A particle in a polyiamond of 38 triangles

·· ·· ▲A ▼B ▲C ·· ▲D ·· ··
▼E ▲F ▼G ▲H ▼I ▲J ▼K ▲L ▼M
▲N ▼O ▲P ▼Q ▲R ▼S ▲T ▼U ▲V
▼W ▲X ▼Y ▲Z ▼a ▲b ▼c ▲d ▼e
·· ▼f ▲g ▼h ▲i ▼j ▲k ▼l ··

These equilateral triangles of side 1 are joined along their common edges. Bound the lowest eigenvalue λ₁ of the continuum −∇² with hard walls. Is the uncorrected Crouzeix–Raviart level a lower bound?

Bounds are rounded outwards (lower ones down, upper ones up), and the tabulated levels μ are rounded down. Gaps and percentages come from the printed numbers.

The area is 19√3/2, so Faber–Krahn gives λ₁ ≥ 1.104. Along the three lattice directions, chord lengths ℓ are at most (5, 5, 5) in J, R, S and a; (5, 5, 4) in G, H, I, Q, T, Z, b and c; (5, 4, 4) in F, O, P, Y, h and j. Each chord costs at least π²/ℓ², |∇ψ|² is 2/3 of the three squared derivatives' sum, and no triangle, listed or not, has a smaller Σ1/ℓ² than the first, so λ₁ ≥ (2π²/3)(1/25 + 1/25 + 1/25) ≥ 0.7895.

Crouzeix–Raviart functions are linear on each triangle and match only at edge midpoints. Their lowest level μ obeys μu = 16u − 4s, where s sums u over the other edges of an edge's two triangles. By Collatz–Wielandt, the largest s/u for any positive u on the 48 inner edges bounds μ from below:

edge | u | s | s/u ≤
AB | 12 | 30 + 14 = 44 | 3.667
AG | 30 | 12 + 42 + 58 = 112 | 3.734
BC | 14 | 12 + 38 = 50 | 3.572
CI | 38 | 14 + 64 + 63 = 141 | 3.711
DK | 25 | 55 + 38 = 93 | 3.720
EF | 23 | 42 + 43 = 85 | 3.696
FG | 42 | 30 + 23 + 43 + 58 = 154 | 3.667
FO | 43 | 23 + 42 + 33 + 62 = 160 | 3.721
GH | 58 | 30 + 42 + 64 + 80 = 216 | 3.725
HI | 64 | 38 + 58 + 80 + 63 = 239 | 3.735
HQ | 80 | 58 + 64 + 82 + 93 = 297 | 3.713
IJ | 63 | 38 + 64 + 55 + 78 = 235 | 3.731
JK | 55 | 25 + 63 + 78 + 38 = 204 | 3.710
JS | 78 | 63 + 55 + 92 + 80 = 290 | 3.718
KL | 38 | 25 + 55 + 21 + 40 = 141 | 3.711
LM | 21 | 38 + 40 = 78 | 3.715
LU | 40 | 38 + 21 + 59 + 31 = 149 | 3.725
NO | 33 | 43 + 16 + 62 = 121 | 3.667
NW | 16 | 33 + 25 = 58 | 3.625
OP | 62 | 43 + 33 + 82 + 71 = 229 | 3.694
PQ | 82 | 80 + 62 + 71 + 93 = 306 | 3.732
PY | 71 | 62 + 82 + 51 + 69 = 264 | 3.719
QR | 93 | 80 + 82 + 92 + 92 = 346 | 3.721
RS | 92 | 78 + 93 + 92 + 80 = 343 | 3.729
Ra | 92 | 93 + 92 + 79 + 79 = 343 | 3.729
ST | 80 | 78 + 92 + 59 + 69 = 298 | 3.725
TU | 59 | 40 + 80 + 69 + 31 = 220 | 3.729
Tc | 69 | 80 + 59 + 68 + 50 = 257 | 3.725
UV | 31 | 40 + 59 + 15 = 114 | 3.678
Ve | 15 | 31 + 24 = 55 | 3.667
WX | 25 | 16 + 51 + 25 = 92 | 3.680
XY | 51 | 71 + 25 + 25 + 69 = 190 | 3.726
Xf | 25 | 25 + 51 + 14 = 90 | 3.600
YZ | 69 | 71 + 51 + 79 + 55 = 256 | 3.711
Za | 79 | 92 + 69 + 55 + 79 = 295 | 3.735
Zh | 55 | 69 + 79 + 27 + 30 = 205 | 3.728
ab | 79 | 92 + 79 + 68 + 55 = 294 | 3.722
bc | 68 | 69 + 79 + 55 + 50 = 253 | 3.721
bj | 55 | 79 + 68 + 30 + 27 = 204 | 3.710
cd | 50 | 69 + 68 + 24 + 24 = 185 | 3.700
de | 24 | 15 + 50 + 24 = 89 | 3.709
dl | 24 | 50 + 24 + 14 = 88 | 3.667
fg | 14 | 25 + 27 = 52 | 3.715
gh | 27 | 55 + 14 + 30 = 99 | 3.667
hi | 30 | 55 + 27 + 30 = 112 | 3.734
ij | 30 | 55 + 30 + 27 = 112 | 3.734
jk | 27 | 55 + 30 + 14 = 99 | 3.667
kl | 14 | 24 + 27 = 51 | 3.643

So μ ≥ 16 − 4×239/64 = 17/16, from HI. Liu's bound 1/λ₁ ≤ 1/μ + (0.1893h)² allows for what such functions miss on triangles of side h. With h = 1 it gives λ₁ ≥ 1.023. From above, take a continuous piecewise linear ψ with these values on the lattice with h = 1/2, where dots lie on the wall:

             ·   ·   ·       ·
           ·   3   3   ·   ·   ·
 ·   ·   ·   5   7   6   ·   2   ·   ·   ·
   ·   3   7  11  12  10   8   5   2   ·
     ·   7  13  16  16  15  11   6   ·
   ·   6  12  17  19  19  16  11   6   ·
 ·   4  10  15  19  20  18  15   9   4   ·
   ·   5  11  15  18  17  15  11   5   ·
     ·   5  10  12  13  12  10   5   ·
       ·   4   6   7   7   6   4   ·
         ·   ·   ·   ·   ·   ·   ·

With Σψ² = 7376 and Σψψ′ = 20403 over neighbouring pairs, λ₁ ≤ 32(22128 − 20403)/(22128 + 20403) ≤ 1.298. On finer meshes, the same two methods give:

h | edges | μ | lower | upper | gap/upper | time
1/2 | 210 | 1.1938 | 1.181 | 1.288 | 8.3% | 10 ms
1/4 | 876 | 1.21793 | 1.2146 | 1.2511 | 2.9% | 30 ms
1/8 | 3576 | 1.22687 | 1.2260 | 1.2392 | 1.1% | 0.1 s
1/16 | 14448 | 1.23028 | 1.23006 | 1.23500 | 0.40% | 1.2 s (also bounding λ₂ to λ₅)

Given λ₂ ≥ 2.84 from the last mesh, Lehmann–Goerisch with 2745 quartic functions narrows this to 1.232506 ≤ λ₁ ≤ 1.232524.

At h = 1, μ ≈ 1.127. With λ₁ ≈ 1.23252, and from h = 1 to 1/16, μ/λ₁ − 1 is −8.6%, −3.1%, −1.2%, −0.46% and −0.18%. So μ isn't seen to exceed λ₁ on these meshes, though only Liu's term guarantees a bound. That term accounts for 25% of the slack at h = 1/2 and 8.9% at 1/16.